A relativistic kinetic energy with a quartic potential in three dimensions

(a) A particle in three dimensions has H = √(p² + M²) + V with M = 0 and V = r⁴/2 − r³/2 − r/4 (ħ = c = 1). Enclose its lowest energy E₀.
(b) Enclose its lowest energy E₀ with angular momentum ℓ = 1. The rest is as in (a).
(c) Enclose its lowest energy E₀ with angular momentum ℓ = 3. The rest is as in (a).

Bounds are rounded outwards (lower ones down, upper ones up), and Kato's constant is rounded down. Gaps and percentages come from the rounded numbers as printed.

(a) As e^(−t|p|) preserves positivity, Barta's |p| ≥ (|p|φ)/φ holds for φ > 0. On the Poisson kernel b(b² + r²)^(−2), and on its integral over b, |p| acts as −∂/∂b.

Kato's inequality has the constant 2/π > 5/8 here, so |p| ≥ (5/8)/r. With U = V + (5/8)/r,
  r(U − 8/25) = r⁵/2 − r⁴/2 − r²/4 − 8r/25 + 5/8 = r(r − 11/10)²(r²/2 + 3r/5 + 143/200) + (597/1000)(r − 1)² + 177r/20000 + 7/250 ≥ 0
so E₀ ≥ 8/25 = 0.32.

φ = (25/9 + r²)^(−1) gives |p| ≥ (10/3)/(25/9 + r²). With U = V + (10/3)/(25/9 + r²),
  (9r² + 25)(U − 7/12) = 9r⁶/2 − 9r⁵/2 + 25r⁴/2 − 59r³/4 − 21r²/4 − 25r/4 + 185/12 = r(r − 1)²(9r³/2 + 9r²/2 + 17r + 59/4) + (29/4)(r − 42/29)² + 73/348 ≥ 0
so E₀ ≥ 7/12 > 0.583.

φ = (9/4 + r²)^(−2) gives |p| ≥ (9/2 − 2r²/3)/(9/4 + r²). With U = V + (9/2 − 2r²/3)/(9/4 + r²),
  (4r² + 9)(U − 4/5) = 2r⁶ − 2r⁵ + 9r⁴/2 − 11r³/2 − 88r²/15 − 9r/4 + 54/5 = r(r − 5/4)²(2r³ + 3r² + 71r/8 + 12) + (245/24)(r − 36/35)² + 37r²/640 ≥ 0
so E₀ ≥ 4/5 = 0.8.

Upper bound. The state ψ = e^(−a²r²/2) has ⟨H⟩ = 2a/√π + 15/(8a⁴) − 2/(√π·a³) − 1/(2√π·a). That is least near a = 1.21, and a = 5/4 gives E₀ ≤ 5/(2√π) + 96/125 − 128/(125√π) − 2/(5√π) < 1.376.

So 0.800 ≤ E₀ ≤ 1.376, a gap of 36% of the height above M + min V (1.60). Numerically (uncertified) E₀ ≈ 1.3347. On the same scale the lower bounds 0.320, 0.583 and 0.800 miss it by 63%, 47% and 33%, and the upper by 2.6%.

(b) Writing ψ = rYf(r), with Y a spherical harmonic, makes f a radial function in 5 dimensions, on which |p| acts as it does there. On the Poisson kernel b(b² + r²)^(−3), and on its integral over b, |p| acts as −∂/∂b.

Kato's inequality has the constant π/2 > 25/16 here, so |p| ≥ (25/16)/r. With U = V + (25/16)/r,
  r(U − 9/8) = r⁵/2 − r⁴/2 − r²/4 − 9r/8 + 25/16 = (r − 6/5)²(r³/2 + 7r²/10 + 24r/25 + 523/500) + 3r/1000 + 2813/50000 ≥ 0
so E₀ ≥ 9/8 = 1.125.

φ = (9/4 + r²)^(−2) gives |p| ≥ 6/(9/4 + r²). With U = V + 6/(9/4 + r²),
  (4r² + 9)(U − 22/15) = 2r⁶ − 2r⁵ + 9r⁴/2 − 11r³/2 − 88r²/15 − 9r/4 + 54/5 = r(r − 5/4)²(2r³ + 3r² + 71r/8 + 12) + (245/24)(r − 36/35)² + 37r²/640 ≥ 0
so E₀ ≥ 22/15 > 1.466.

φ = (4 + r²)^(−3) gives |p| ≥ (10 − r²/2)/(4 + r²). With U = V + (10 − r²/2)/(4 + r²),
  (r² + 4)(U − 31/20) = r⁶/2 − r⁵/2 + 2r⁴ − 9r³/4 − 41r²/20 − r + 19/5 = (r − 6/5)²(r⁴/2 + 7r³/10 + 35r²/12 + 100r/27 + 95/36) + 13r⁴/300 + 517r³/13500 ≥ 0
so E₀ ≥ 31/20 = 1.55.

Upper bound. The state f = e^(−a²r²/2) has ⟨H⟩ = 8a/(3√π) + 35/(8a⁴) − 4/(√π·a³) − 2/(3√π·a). That is least near a = 1.37, and a = 4/3 gives E₀ ≤ 32/(9√π) + 2835/2048 − 27/(16√π) − 1/(2√π) < 2.157.

So 1.550 ≤ E₀ ≤ 2.157, a gap of 26% of the height above M + min V (2.38). Numerically (uncertified) E₀ ≈ 2.1201. On the same scale the lower bounds 1.125, 1.466 and 1.550 miss it by 42%, 27% and 24%, and the upper by 1.6%.

(c) Writing ψ = r³Yf(r), with Y a spherical harmonic, makes f a radial function in 9 dimensions, on which |p| acts as it does there. On the Poisson kernel b(b² + r²)^(−5), and on its integral over b, |p| acts as −∂/∂b.

Kato's inequality has the constant 9π/8 > 7/2 here, so |p| ≥ (7/2)/r. With U = V + (7/2)/r,
  r(U − 8/3) = r⁵/2 − r⁴/2 − r²/4 − 8r/3 + 7/2 = (r − 4/3)²(r³/2 + 5r²/6 + 4r/3 + 241/156) + (98/351)(r − 23/14)² ≥ 0
so E₀ ≥ 8/3 > 2.66.

φ = (9/4 + r²)^(−4) gives |p| ≥ 12/(9/4 + r²). With U = V + 12/(9/4 + r²),
  (4r² + 9)(U − 3) = 2r⁶ − 2r⁵ + 9r⁴/2 − 11r³/2 − 12r² − 9r/4 + 21 = (r − 4/3)²(2r⁴ + 10r³/3 + 59r²/6 + 799r/54 + 646/81) + 2(r − 787/432)² + 5725/31104 ≥ 0
so E₀ ≥ 3.

φ = (64/25 + r²)^(−5) gives |p| ≥ (72/5 − 5r²/8)/(64/25 + r²). With U = V + (72/5 − 5r²/8)/(64/25 + r²),
  (25r² + 64)(U − 31/10) = 25r⁶/2 − 25r⁵/2 + 32r⁴ − 153r³/4 − 745r²/8 − 16r + 808/5 = r(r − 7/5)²(25r³/2 + 45r²/2 + 141r/2 + 2301/20) + (18167/200)(r − 4/3)² + 1093r/1500 + 26/225 ≥ 0
so E₀ ≥ 31/10 = 3.1.

Upper bound. The state f = e^(−a²r²/2) has ⟨H⟩ = 128a/(35√π) + 99/(8a⁴) − 64/(7√π·a³) − 32/(35√π·a). That is least near a = 1.61, and a = 5/3 gives E₀ ≤ 128/(21√π) + 8019/5000 − 1728/(875√π) − 96/(175√π) < 3.62.

So 3.10 ≤ E₀ ≤ 3.62, a gap of 14% of the height above M + min V (3.84). Numerically (uncertified) E₀ ≈ 3.583. On the same scale the lower bounds 2.66, 3.00 and 3.10 miss it by 24%, 15% and 13%, and the upper by 0.96%.